A lower bound worked in full for H₃PO⁺, (3e, 3o)

The model geometry is Cs, with these bond lengths in Å: P–O 1.61; P–H1, P–H3 1.41; P–H2 1.40. Angles: H1–P–H2 110°, H1–P–H3 109°, H2–P–O 114°. H is the Coulomb Hamiltonian of 3 electrons in the 3 natural orbitals of a ²A″ CASSCF/cc-pVDZ solution, with 11 inner orbitals (9 a′, 2 a″) kept full.

Orbitals (Cs labels; main atomic weights):
1 (a′): σ(P–H2); H2 1s 45%, P 3p 37%
2 (a″): O 2p
3 (a′): σ*(P–H2); H2 1s 50%, P 3p 25%

With E_pq = Σ_σ a†_pσ a_qσ, and leaving out the constant energy of the nuclei and inner orbitals, H = Σ h_pq E_pq + ½ Σ (pq|rs)(E_pq E_rs − δ_qr E_ps). The integrals below, rounded to whole millihartrees (mEh), define this finite model, whose lower bounds say nothing about the continuum. Those not related to them by permutation symmetry are zero.
h₁₁ = −1757, h₂₂ = −1406, h₃₃ = −1024, h₁₃ = 20
(11|11) = 612, (22|22) = 772, (33|33) = 630, (11|22) = 247, (11|33) = 595, (22|33) = 255
(12|12) = 1, (13|13) = 148, (23|23) = 2
(11|13) = −67, (12|23) = 1, (13|22) = 44, (13|33) = −99

Enclose its lowest doublet energy E by a trial state and a certificate short enough to check.

Energy bounds are rounded outwards (lower ones down, upper ones up), and floors on eigenvalues and the certificate's constant are rounded down. Gaps come from the printed energies.

The determinant Φ with occupations |210⟩ has E₀ = 2h₁₁ + h₂₂ + (11|11) + 2(11|22) − (12|12) = −3815. These orthogonal functions have its spin:
E₃₁²Φ/2, with coupling to Φ (13|13) = 148, lies −2h₁₁ + 2h₃₃ − (11|11) + (33|33) − 2(11|22) + 2(22|33) + (12|12) − (23|23) = 1499 above it
On Φ and these, H − E₀ has the lower triangle [0; 148, 1499]. The coefficients 1, −0.1 give E ≤ −3815 − 14.61/1.01 ≤ −3829.46. Full CI, which is numerically exact, gives E ≤ −3829.475, so the correlation energy E₀ − E is 14.475 mEh.

On 3 electrons, H is a sum over pairs of K = (h + h′)/2 + v, where h and h′ act on the pair's two electrons and v is their repulsion. A doublet has on average 1.5 singlet and 1.5 triplet pairs. Each costs at least K's lowest eigenvalue for its spin (the D condition). The normalized pair 11 has 2×(−1757)/2 + 612 = −1145.0, and 12 has (−1757 − 1406)/2 + 247 ± 1. Here are K's blocks, as rounded lower triangles, each with a floor on its eigenvalues that was proved by exact elimination.
Singlet 11, 13, 22, 33: [−1145.0; −80.6, −647.5; 1.0, 1.4, −634.0; 148.0, −125.9, 2.0, −394.0] ≥ −1179.3
Singlet 12, 23: [−1333.5; 55.0, −958.0] ≥ −1341.4
Triplet 12, 23: [−1335.5; −53.0, −962.0] ≥ −1342.9
Triplet 13: −943.5
So E ≥ −1.5×1341.4 − 1.5×1342.9 ≥ −4026.5, a gap of 1361% of the correlation energy.

Holes give the Q condition. The full shell has the Fock elements F₁₁ = −1757 + 612 + 2×247 − 1 + 2×595 − 148 = 390, F₂₂ = −1406 + 772 + 2×247 − 1 + 2×255 − 2 = 367, F₃₃ = −1024 + 630 + 2×595 − 148 + 2×255 − 2 = 1156 and F₁₃ = −59, and the energy tr(h + F) = −2274. Its 3 holes have −F for h and the same repulsion, and form 1.5 singlet and 1.5 triplet pairs.
Singlet 11, 13, 22, 33: [222.0; −53.0, −30.0; 1.0, 1.4, 405.0; 148.0, −98.3, 2.0, −526.0] ≥ −568.4
Singlet 12, 23: [−130.5; 74.5, −504.5] ≥ −518.8
Triplet 12, 23: [−132.5; −72.5, −508.5] ≥ −522.0
Triplet 13: −326.0
So E ≥ −2274 − 1.5×568.4 − 1.5×522.0 = −3909.6, a gap of 554%.

Subtracting squares first does better. Let γ_pq = ⟨E_pq⟩ and Γ_pq,rs = Σ_στ ⟨a†_pσ a†_qτ a_sτ a_rσ⟩ = Γ_qp,sr = Γ_rs,pq in a real state, so that ⟨H⟩ = Σ h_pq γ_pq + ½ Σ (pr|qs) Γ_pq,rs. ‖B‖² is ⟨B†B⟩ summed over any spin components, P†_pq = a†_p↑a†_q↓ + a†_q↑a†_p↓ (one term if p = q), and σ_pq = a†_p σ a_q with Pauli's matrices.
s₁ = ‖P†₁₁ − 0.25P†₁₃ + 0.1P†₃₃‖² = 1.135 − 1.0625γ₁₁ − 0.0725γ₃₃ + 0.55γ₁₃ + 0.5Γ₁₁,₁₁ + 0.0625Γ₁₃,₁₃ + 0.0625Γ₁₃,₃₁ + 0.005Γ₃₃,₃₃ − 0.5Γ₁₁,₁₃ + 0.1Γ₁₁,₃₃ − 0.05Γ₁₃,₃₃
s₂ = ‖σ₁₃ − 0.1σ₃₁‖² = 0.03γ₁₁ + 3γ₃₃ − 2.02Γ₁₃,₁₃ − 1.01Γ₁₃,₃₁ + 0.6Γ₁₁,₃₃

In ⟨H⟩ − 390.6s₁ − 115.4s₂, these coefficients change:
constant: −1.135×390.6 ≥ −443.34
γ₁₁: −1757 + 1.0625×390.6 − 0.03×115.4 ≈ −1345.45
γ₃₃: −1024 + 0.0725×390.6 − 3×115.4 ≈ −1341.88
γ₁₃: 40 − 0.55×390.6 = −174.83
Γ₁₁,₁₁: 306 − 0.5×390.6 = 110.7
Γ₁₃,₁₃: 595 − 0.0625×390.6 + 2.02×115.4 ≈ 803.7
Γ₁₃,₃₁: 148 − 0.0625×390.6 + 1.01×115.4 ≈ 240.14
Γ₃₃,₃₃: 315 − 0.005×390.6 ≈ 313.05
Γ₁₁,₁₃: −134 + 0.5×390.6 = 61.3
Γ₁₁,₃₃: 148 − 0.1×390.6 − 0.6×115.4 = 39.7
Γ₁₃,₃₃: −198 + 0.05×390.6 = −178.47
Sharing each, unrounded, among its equal moments gives new integrals, and a new K.
Singlet 11, 13, 22, 33: [−1124.05; −18.47, −299.83; 1.00, 1.41, −634.00; 39.70, −188.01, 2.00, −715.79] ≥ −1127.88
Singlet 12, 23: [−1127.72; 1.29, −1116.94] ≥ −1127.88
Triplet 12, 23: [−1129.72; 0.71, −1120.94] ≥ −1129.79
Triplet 13: at least −780.12
So E ≥ −443.34 − 1.5×1127.88 − 1.5×1129.79 ≥ −3829.85, a gap of 2.6%, and with the short trial state −3829.85 ≤ E ≤ −3829.46.

What each square buys, with the weights optimized afresh each time:
square | E ≥ with those up to it | E ≥ with all but it
s₁ | −3835.0 | −4026.4
s₂ | −3829.9 | −3835.0

A semidefinite program over all squares of aa, a†a† and a†a (DQG) certifies −3829.477 (within 0.002 mEh).